Finite-size gap criteria for a 5-state chain with a matrix-product ground state

On an infinite chain with the states |0⟩, |1⟩, |2⟩, |3⟩, |4⟩, Ω has amplitudes ⋯A(s₁)A(s₂)⋯, where
A(0) = [[0,0,1], [−1,0,0], [0,−1,0]]
A(1) = [[1,0,0], [0,1,0], [0,0,−1]]
A(2) = [[0,0,1], [1,0,0], [0,−1,0]]
A(3) = [[1,0,0], [0,−1,0], [0,0,−1]]
A(4) = [[0,1,0], [0,0,−1], [1,0,0]]
In H = Σhᵢ, each h projects 2 adjacent sites on the kernel of their density matrix in Ω. Bound the bulk gap Δ.

All bounds are rounded outwards (lower ones down, upper ones up). The percentage width comes from the printed bounds, as does the percentage after “at least”, which is rounded down.

The entries of A(s₁)A(s₂) give the 2-site states that occur in Ω:
(1,1): |04⟩ + |11⟩ + |13⟩ + |24⟩ + |31⟩ + |33⟩ − |40⟩ + |42⟩
(1,2): −|00⟩ − |02⟩ + |14⟩ − |20⟩ − |22⟩ + |34⟩ + |41⟩ − |43⟩
(1,3): −|01⟩ − |03⟩ + |10⟩ + |12⟩ − |21⟩ − |23⟩ + |30⟩ + |32⟩ − |44⟩
(2,1): −|01⟩ − |03⟩ − |10⟩ + |12⟩ + |21⟩ + |23⟩ + |30⟩ − |32⟩ − |44⟩
(2,2): −|04⟩ + |11⟩ − |13⟩ + |24⟩ − |31⟩ + |33⟩ + |40⟩ + |42⟩
(2,3): −|00⟩ − |02⟩ − |14⟩ + |20⟩ + |22⟩ + |34⟩ + |41⟩ + |43⟩
(3,1): |00⟩ − |02⟩ − |14⟩ + |20⟩ − |22⟩ − |34⟩ + |41⟩ + |43⟩
(3,2): −|01⟩ + |03⟩ + |10⟩ + |12⟩ − |21⟩ + |23⟩ + |30⟩ + |32⟩ + |44⟩
(3,3): |04⟩ + |11⟩ + |13⟩ + |24⟩ + |31⟩ + |33⟩ + |40⟩ + |42⟩
They span 9 of 25 dimensions. Products of length 2 span all 3×3 matrices and 3 sites have exactly 9 zero-energy states. So on any longer stretch those differ only by their end indices, and Ω is the infinite chain's only one. The range of h is the orthogonal complement, spanned by these orthogonal vectors (squared norms in brackets):
φ₁ = |00⟩ + |34⟩ (2); φ₂ = |02⟩ + |41⟩ (2); φ₃ = |14⟩ + |20⟩ (2); φ₄ = |14⟩ − |20⟩ + 2|43⟩ (6); φ₅ = 3|00⟩ − 3|02⟩ + 2|14⟩ − 2|20⟩ + 6|22⟩ − 3|34⟩ + 3|41⟩ − 2|43⟩ (84)
φ₆ = |01⟩ + |12⟩ (2); φ₇ = |03⟩ − |44⟩ (2); φ₈ = |10⟩ + |21⟩ (2); φ₉ = |01⟩ − |12⟩ + 2|30⟩ (6); φ₁₀ = |10⟩ − |21⟩ − 2|32⟩ (6); φ₁₁ = 2|01⟩ − 3|03⟩ + 2|10⟩ − 2|12⟩ − 2|21⟩ + 6|23⟩ − 2|30⟩ + 2|32⟩ − 3|44⟩ (78)
φ₁₂ = |04⟩ − |13⟩ (2); φ₁₃ = |04⟩ + |13⟩ − 2|31⟩ (6)
φ₁₄ = |11⟩ − |24⟩ (2); φ₁₅ = |33⟩ − |42⟩ (2); φ₁₆ = |11⟩ + |24⟩ − |33⟩ − |42⟩ (4)

H² is H plus anticommutators, and only those of overlapping terms can be negative. Projectors obey {h₁,h₂} ≥ −c(h₁ + h₂), where c² is the largest eigenvalue x < 1 of h₁h₂. Its distinct blocks with such an x above 0:
On the 41 states connected to |000⟩ h₁ and h₂ have ranks 26 and 26; x = 0.589
On the 42 states connected to |001⟩ h₁ and h₂ have ranks 27 and 27; x = 0.678
On the 42 states connected to |004⟩ h₁ and h₂ have ranks 27 and 27; x = 0.600
So c ≤ 0.824: H² ≥ (1 − 2c)H has coefficient −0.648 and fails.

Finite-size criteria. Let εₘ be the least nonzero level of m consecutive terms. Here ε₃ ≥ 0.1527, so for weights wⱼ the translates of (Σwⱼhⱼ)² sum to at least ε₃(Σwⱼ)²H/3, by Cauchy–Schwarz. That sum counts the products of terms n apart with weight qₙ = Σwⱼwⱼ₊ₙ. Compared with q₁H², it lacks only products of commuting terms, which are ≥ 0, and h² = h bounds its excess.
Knabe's flat weights: w = (1, 1, 1), q = (3, 2, 1), so 2H² + H ≥ (3²/3)·0.1527H, which is empty unless ε₃ > 1/3.
Gosset and Mozgunov's j(m + 1 − j): w = (3, 4, 3), q = (34, 24, 9), so 24H² + 10H ≥ (10²/3)·0.1527H, which is empty unless ε₃ > 3/10.

The transfer map E(X) = ΣA(s)XA(s)ᵀ is [[2,1,2], [2,2,1], [1,2,2]] on X₁₁,X₂₂,X₃₃ and [[0,−1,0], [0,0,−1], [1,−2,−2]] on X₁₂,X₂₃,X₃₁ (likewise transposed). From (x − 1)²(x − 5)(x² + 3x + 1)²(x² − x + 1) = 0 its top eigenvalue is λ = 5, with left eigenvector L = diag(1, 1, 1) and right R = diag(1, 1, 1). The next in modulus is −2.62, so the correlation length is 1.55.

Upper bound. Superpose, with phases zˣ = e^(ikx), the states in which site x has B in place of A, where B(0) = 3e₃₃, B(1) = −e₂₃ + 2e₃₁, B(2) = 3e₃₃, B(3) = 2e₃₁, B(4) = −e₁₃ + 2e₃₂ in matrix units eᵢⱼ. A term of H feels only the copies with B under it, and each φ contributes:
φ | N = ⟨φ|BA + zAB⟩ | tr(N†LNR)/‖φ‖²
φ₁ | 2ze₁₃ + (−1−2z)e₃₂ | 9/2 + 2 cos k
φ₂ | (1+2z)e₁₃ − 2ze₂₁ − e₃₂ | 5 + 2 cos k
φ₃ | 2ze₁₃ − e₂₁ + (−1−2z)e₃₂ | 5 + 2 cos k
φ₄ | (2−4z)e₁₃ + (−1−4z)e₂₁ + (1−2z)e₃₂ | 7 − 2 cos k
φ₅ | (1+10z)e₁₃ + (−2−2z)e₂₁ + (−4+2z)e₃₂ | 43/28 + (1/7) cos k
φ₆ | 2ze₁₁ + e₂₂ + (−1−2z)e₃₃ | 5 + 2 cos k
φ₇ | (1+2z)e₁₁ + 2ze₂₂ + (−1+z)e₃₃ | 11/2 + cos k
φ₈ | 2ze₁₁ + e₂₂ + (−1−2z)e₃₃ | 5 + 2 cos k
φ₉ | 2ze₁₁ − e₂₂ + (−1−2z)e₃₃ | 5/3 + (2/3) cos k
φ₁₀ | −2ze₁₁ + e₂₂ + (1+2z)e₃₃ | 5/3 + (2/3) cos k
φ₁₁ | (3+6z)e₁₁ + 6ze₂₂ + (−3+3z)e₃₃ | 33/26 + (3/13) cos k
φ₁₂ | 2ze₁₂ + (−1+z)e₂₃ + (1+2z)e₃₁ | 11/2 + cos k
φ₁₃ | 2ze₁₂ + (1−z)e₂₃ + (1+2z)e₃₁ | 11/6 + (1/3) cos k
φ₁₄ | −2ze₁₂ + e₂₃ + (−1−2z)e₃₁ | 5 + 2 cos k
φ₁₅ | −e₁₂ + 3ze₂₃ − 2ze₃₁ | 7
φ₁₆ | (−1+2z)e₁₂ + (1+z)e₂₃ + e₃₁ | 2 − (1/2) cos k
The sum 64.47 + (7393/546) cos k, over λ²tr(LR) = 75, is the energy per site: 0.6791 at k = π. Copies 0,1,2,3 sites apart overlap by 32/15, −18/25, 194/375, −156/625, and the Fourier sum of all overlaps is the squared norm per site, 312/55. So Δ ≤ 0.120. The single mode Σₓe^(ikx)(Oₓ − ⟨O⟩)Ω with O = |2⟩⟨1| and k = π gives 0.644. Optimizing B on 1, 2, 3 sites (36, 180, 900 parameters, 6 s) gives Δ ≤ 0.110, 0.0984, 0.0974 at k = π.

The lower bounds from each length follow, but no length makes a finite-size criterion positive. A semidefinite program also finds a γ for which H² − γH splits into positive m-term pieces and positive distant products, so Δ ≥ γ.
m | largest matrix | εₘ ≥ | unknowns in the program | γ | seconds
2 | 42 | 0.1767 | 45 | fails (≈ −0.31) | 0.06
3 | 209 | 0.1527 | 2301 | 0.0628 | 6

So 0.0628 ≤ Δ ≤ 0.0974, a width of 36% of the upper bound. The level ε₃ exceeds Δ by at least 56%.